Ground-state phase diagram of the Ising model on the square-kagome lattice

The infinite square-kagome lattice has sites (−1,−1), (1,−1), (−1,1), (1,1) of type A and (3,0), (0,3) of type B, repeated with periods (6,0) and (0,6), with metric R² = x² + y². Each site has a spin σ = ±1, and H = Σ J σᵢσⱼ, counting each pair once, with couplings labelled by symmetry class.

class | R² | example | pairs per site
1 | 4 | (−1,1) to (1,1), A–A | 2/3
2 | 5 | (1,1) to (3,0), A–B | 4/3
3 | 8 | (−1,−1) to (1,1), A–A | 1/3
7 | 20 | (1,−1) to (5,1), A–A | 2/3

Bound the ground-state energy per site, E₀, for all real J₁, J₂, J₃ and J₇.

With spatial averages C = ⟨σᵢσⱼ⟩, the energy per site is E = (2/3)J₁C₁ + (4/3)J₂C₂ + (1/3)J₃C₃ + (2/3)J₇C₇. An inequality that holds in every state of a small cluster can be averaged over all the cluster's symmetry images. That makes it a linear constraint on these moments in any configuration, periodic or not. Below, a, b, c, … are the values on a cluster's sites, in order, and brackets give the classes of their pairs.

On the right triangle a (1,−1), b (−1,1), c (1,1) [ac, bc in class 1; ab in 3], ⟨(a+b−c)²⟩ = 3 − 4C₁ + 2C₃ ≥ 1, as the sum is odd, so L₁ = 1 − 2C₁ + C₃ ≥ 0.
On the straight row a (1,−1), b (3,0), c (5,1) [ab, bc in 2; ac in 7], (a−b+c)² ≥ 1 gives L₂ = 1 − 2C₂ + C₇ ≥ 0.
On the sites of L₂, (a+b+c)² ≥ 1 gives L₃ = 1 + 2C₂ + C₇ ≥ 0.
On (1,−1), (3,0), (1,1) [ac in 1; ab, bc in 2], (a−b+c)² ≥ 1 gives L₄ = 1 + C₁ − 2C₂ ≥ 0.
On the sites of L₄, (a+b+c)² ≥ 1 gives L₅ = 1 + C₁ + 2C₂ ≥ 0.
On the sites of L₁, (a+b+c)² ≥ 1 gives L₆ = 1 + 2C₁ + C₃ ≥ 0.

These, with the obvious 1 − C₃ ≥ 0 and 1 − C₇ ≥ 0, enclose a polytope with 10 vertices. As E is linear, its least value at a vertex bounds E₀ from below.

vertex | k with Lₖ = 0 | C₁ | C₂ | C₃ | C₇ | E
I | 1, 2, 4 | 1 | 1 | 1 | 1 | (2J₁ + 4J₂ + J₃ + 2J₇)/3
II | 1, 3, 5 | 1 | −1 | 1 | 1 | (2J₁ − 4J₂ + J₃ + 2J₇)/3
III | 1, 2, 3, 6 | 0 | 0 | −1 | −1 | (−J₃ − 2J₇)/3
IV | 4, 5, 6 | −1 | 0 | 1 | 1 | (J₃ + 2J₇ − 2J₁)/3
V | 1, 2, 3 | 1 | 0 | 1 | −1 | (2J₁ + J₃ − 2J₇)/3
VI | 1, 4, 6 | 0 | 1/2 | −1 | 1 | (2J₂ − J₃ + 2J₇)/3
VII | 1, 2, 4, 6 | 0 | 1/2 | −1 | 0 | (2J₂ − J₃)/3
VIII | 1, 5, 6 | 0 | −1/2 | −1 | 1 | (2J₇ − 2J₂ − J₃)/3
IX | 1, 3, 5, 6 | 0 | −1/2 | −1 | 0 | (−2J₂ − J₃)/3
X | 2, 3, 4, 5, 6 | −1 | 0 | 1 | −1 | (J₃ − 2J₁ − 2J₇)/3

Periodic structures realize these:
I: σ = +1 everywhere.
II: σ = −1 on type A and σ = +1 on type B.
III: σ = −1 only where y ≡ 0, 5 mod 6 (6-site cell).
IV: σ = −1 only where 2x + y ≡ 0, 1, 5 mod 6 (6-site cell).
V: σ = −1 only at (−1,−1), (1,−1), (−3,0), (−1,1), (1,1), with periods (6,6), (6,−6) (12-site cell).
VI: σ = −1 only where 3x + y ≡ 2, 4, 9 mod 12 (12-site cell).
VII: σ = −1 only at (0,−3), (1,−1), (3,0), (1,1), (5,1), (1,7), with periods (6,6), (6,−6) (12-site cell).
VIII: σ = +1 only at (1,−1), (−3,0), (1,1), (5,1), (−1,5), with periods (6,6), (6,−6) (12-site cell).
IX: σ = −1 only at (−1,−1), (1,−1), (−3,0), (5,1), (0,3), (−1,5), with periods (6,6), (6,−6) (12-site cell).
X: σ = −1 only where x − y ≡ 0, 3 mod 4 (12-site cell).

As all 10 are realized, the bound is always exact. A realized vertex is a ground state wherever no adjacent vertex (in brackets) is lower, for example:
VIII: J₁ + J₃ ≥ J₂ (II), J₂ + J₃ ≥ J₁ (IV), J₂ ≥ 0 (VI), J₇ ≤ 0 (IX).
IX: J₁ + J₃ + J₇ ≥ J₂ (II), J₂ ≥ J₇ (III), J₇ ≥ 0 (VIII), J₂ + J₃ ≥ J₁ + J₇ (X).
X: J₁ + J₂ + J₇ ≥ 0 (I), J₁ + J₇ ≥ J₂ (II), J₁ ≥ J₃ (III), J₇ ≥ 0 (IV), J₁ ≥ 0 (V), J₁ + J₂ + J₇ ≥ J₃ (VII), J₁ + J₇ ≥ J₂ + J₃ (IX).

The last table starts from the box in which each moment has its own range, and admits the Lₖ by cluster size. It counts the region's vertices and those that a structure realizes. The searches whose results were kept took 0.4 s.

inequalities | vertices | realized | relative volume
none | 16 | 2 | 5.65
up to 3 sites | 10 | 10 | 1.00